Lehmann's bounds on three ¹A₁ levels of LiH₅⁶⁺ (2 × 3 ladder, R = 1.5 bohr)

Two electrons move in the continuum around fixed nuclei: H(1), Li and H(2) are one row of a square grid of spacing R, and H(3), H(4) and H(5) lie beside them in that order, where R = 1.5. In atomic units Ĥ = h₁ + h₂ + 1/r₁₂, with h = −∇²/2 − 1/r_H(1) − 3/r_Li − 1/r_H(2) − 1/r_H(3) − 1/r_H(4) − 1/r_H(5). Energies omit the nuclear repulsion, 4·1/1.5 + 3·3/1.5 + 2·1/2.121 + 2·3/2.121 + 2·1/3 + 2·1/3.354 ≈ 13.701. The point group is C2v, with H(1) at (0, −1.50, −0.56), Li at (0, 0, −0.56), H(3) at (0, −1.50, 0.94) and H(4) at (0, 0, 0.94) and the others placed by symmetry. In the sector ¹A₁ (totally symmetric), the levels are E₀ ≤ E₁ ≤ …, with each multiplet counted once. Enclose the lowest few together.

Energy bounds are rounded outwards (lower ones and ρ down, upper ones up), and certified gaps are rounded up. Heights above E₀ and their percentages come from the printed bounds.

The states of h below −1.5 are counted by the eigenvalues above 1 of its Birman–Schwinger kernel. Expanding that in 1710 Sturmians, with a bound on the rest, shows that eigenvalue number 29 is at most 0.989, so there are only 28: 12×a₁ + 7×b₂ + 6×b₁ + 3×a₂. Gaussian orbitals |i⟩ approximate those, and 2×b₁ + 4×a₁ + 2×b₂ + a₂ more allow for correlation. Bounds on their residuals prove h ≥ Σ eᵢ|i⟩⟨i| − 1.5(1 − P), where P projects on all 37. These are the main ones used below, with their radius about the centre of charge, their mean inverse distance from each kind of centre (which shows where they sit) and their e:

orbital | √⟨r²⟩ | ⟨1/r_H(1)⟩ | ⟨1/r_Li⟩ | ⟨1/r_H(3)⟩ | ⟨1/r_H(4)⟩ | e
1a₁ | 0.781 | 0.67 | 2.98 | 0.48 | 0.69 | −7.472
2a₁ | 1.29 | 0.55 | 0.89 | 0.69 | 1.27 | −4.558
3a₁ | 1.75 | 0.84 | 0.81 | 0.50 | 0.62 | −3.718
4a₁ | 1.8 | 0.55 | 0.76 | 0.47 | 0.70 | −3.023
5a₁ | 2.0 | 0.47 | 0.72 | 0.73 | 0.64 | −2.876
6a₁ | 2.1 | 0.51 | 0.55 | 0.45 | 0.65 | −2.520
7a₁ | 2.4 | 0.47 | 0.49 | 0.52 | 0.54 | −2.212

Without repulsion a configuration has its bare energy, the sum of its e. A state with an electron outside P is only known to lie above −7.472 − 1.5 = −8.972, a ceiling on every bound from these orbitals. Bazley's projection restores part of the repulsion: by Cauchy–Schwarz, 1/r₁₂ is at least the operator that is (Q r₁₂ Q)⁻¹ on a set Q of configurations and 0 elsewhere, so that replacement lowers every level.

Alone in Q, a configuration is lifted by 1/⟨r₁₂⟩, which is less than its true ⟨1/r₁₂⟩, while the others stay at their bare energies. The lowest few are:

sector | configuration | bare | ⟨r₁₂⟩ | bare + 1/⟨r₁₂⟩ | ⟨1/r₁₂⟩
¹A₁ | (1a₁)² | −7.472 − 7.472 = −14.944 | 0.7364 | −13.59 | 1.86
¹A₁ | 1a₁ 2a₁ | −7.472 − 4.558 = −12.030 | 1.523 | −11.37 | 0.886
¹A₁ | 1a₁ 3a₁ | −7.472 − 3.718 = −11.190 | 1.645 | −10.58 | 0.791
¹A₁ | 1a₁ 4a₁ | −7.472 − 3.023 = −10.495 | 1.724 | −9.91 | 0.777
¹A₁ | 1a₁ 5a₁ | −7.472 − 2.876 = −10.348 | 2.122 | −9.88 | 0.675
¹A₁ | 1a₁ 6a₁ | −7.472 − 2.520 = −9.992 | 2.134 | −9.52 | 0.550
¹A₁ | 1a₁ 7a₁ | −7.472 − 2.212 = −9.684 | 2.504 | −9.28 | 0.480

That projection supplies a ρ ≤ Eₙ. Take the lowest n Ritz functions ψ of K correlated Gaussians, with upper bounds λ and residuals r = (Ĥ − λ)ψ. If their matrix of (Ĥ − x)(Ĥ − ρ) has k negative eigenvalues, then at least k levels lie between x and ρ, so Eₙ₋ₖ > x. That is Lehmann's bound. Even with half its kinetic energy, h is certified to stay above −14. So with T the electrons' kinetic energy and any s > 0, Ĥ + c ≥ (T + s)/2 for c = 28 + s/2. Dividing the product by Ĥ + c gives a weighted bound, in which (ρ + c)μ takes the place of ‖r‖² when x is near λ, for a certified μ ≥ 2⟨r|(T + s)⁻¹|r⟩. For comparison, "one by one" estimates the gap from applying that to single functions from the top down, each taking as its ρ the better of the result for the level above and Bazley's bound on it.

¹A₁ has 16·17/2 (a₁⊗a₁) + 9·10/2 (b₂⊗b₂) + 8·9/2 (b₁⊗b₁) + 4·5/2 (a₂⊗a₂) = 227 configurations. With Q made from the lowest orbitals:

orbitals | size of Q | E₀ ≥ | E₁ ≥ | E₂ ≥ | E₃ ≥
1 | 1 | −13.586 | −12.030 | −11.190 | −10.495
2 | 3 | −13.557 | −11.341 | −11.190 | −10.495
3 | 4 | −13.555 | −11.338 | −11.190 | −10.495
4 | 7 | −13.535 | −11.334 | −10.559 | −10.495
6 | 10 | −13.531 | −11.333 | −10.556 | −10.495
9 | 20 | −13.507 | −11.297 | −10.553 | −9.992
13 | 38 | −13.502 | −11.291 | −10.550 | −9.873
28 | 133 | −13.483 | −11.279 | −10.528 | −9.848
32 | 175 | −13.469 | −11.277 | −10.509 | −9.844
37 | 227 | −13.384 | −11.248 | −10.496 | −9.815

Take n = 3, ρ = −9.815, s = 10 and c = 33. In brackets is each Ritz value's gap to its weighted lower bound, with both rounded outwards:

K | λ₀ | λ₁ | λ₂ | seconds
6 | −13.051 (8.166) | −10.930 (5.598) | −10.185 (4.966) | 0.6
12 | −13.179 (1.276) | −11.087 (2.687) | −10.351 (2.715) | 1.1
24 | −13.217 (0.143) | −11.158 (0.900) | −10.418 (1.495) | 2.7
48 | −13.225 (0.031) | −11.179 (0.195) | −10.445 (0.367) | 7.3
96 | −13.2275 (0.0059) | −11.184 (0.034) | −10.450 (0.075) | 24
192 | −13.22785 (0.00082) | −11.1854 (0.0048) | −10.451 (0.012) | 94

At K = 192, the certified gaps compare with the estimates from the matrix's diagonal alone:

level | ‖r‖²/(ρ − λ) | unweighted gap | μ(ρ + c)/(ρ − λ) | weighted gap | one by one
E₀ | 1.66/3.41285 ≈ 0.49 | 0.53 | 0.000120·23.185/3.41285 ≈ 0.00082 | 0.00082 | 0.0013
E₁ | 1.38/1.3704 ≈ 1.0 | 1.4 | 0.000276·23.185/1.3704 ≈ 0.0047 | 0.0048 | 0.0086
E₂ | 1.35/0.636 ≈ 2.1 | 1.8 | 0.000303·23.185/0.636 ≈ 0.011 | 0.012 | 0.011

level | leading configurations (uncertified) | best enclosure | height above E₀
E₀ | (1a₁)² 96% | [−13.22867, −13.22785] | —
E₁ | 1a₁ 2a₁ 94% | [−11.1902, −11.1854] | [2.03765, 2.04327] (±0.14%)
E₂ | 1a₁ 3a₁ 93% | [−10.463, −10.451] | [2.76485, 2.77767] (±0.23%)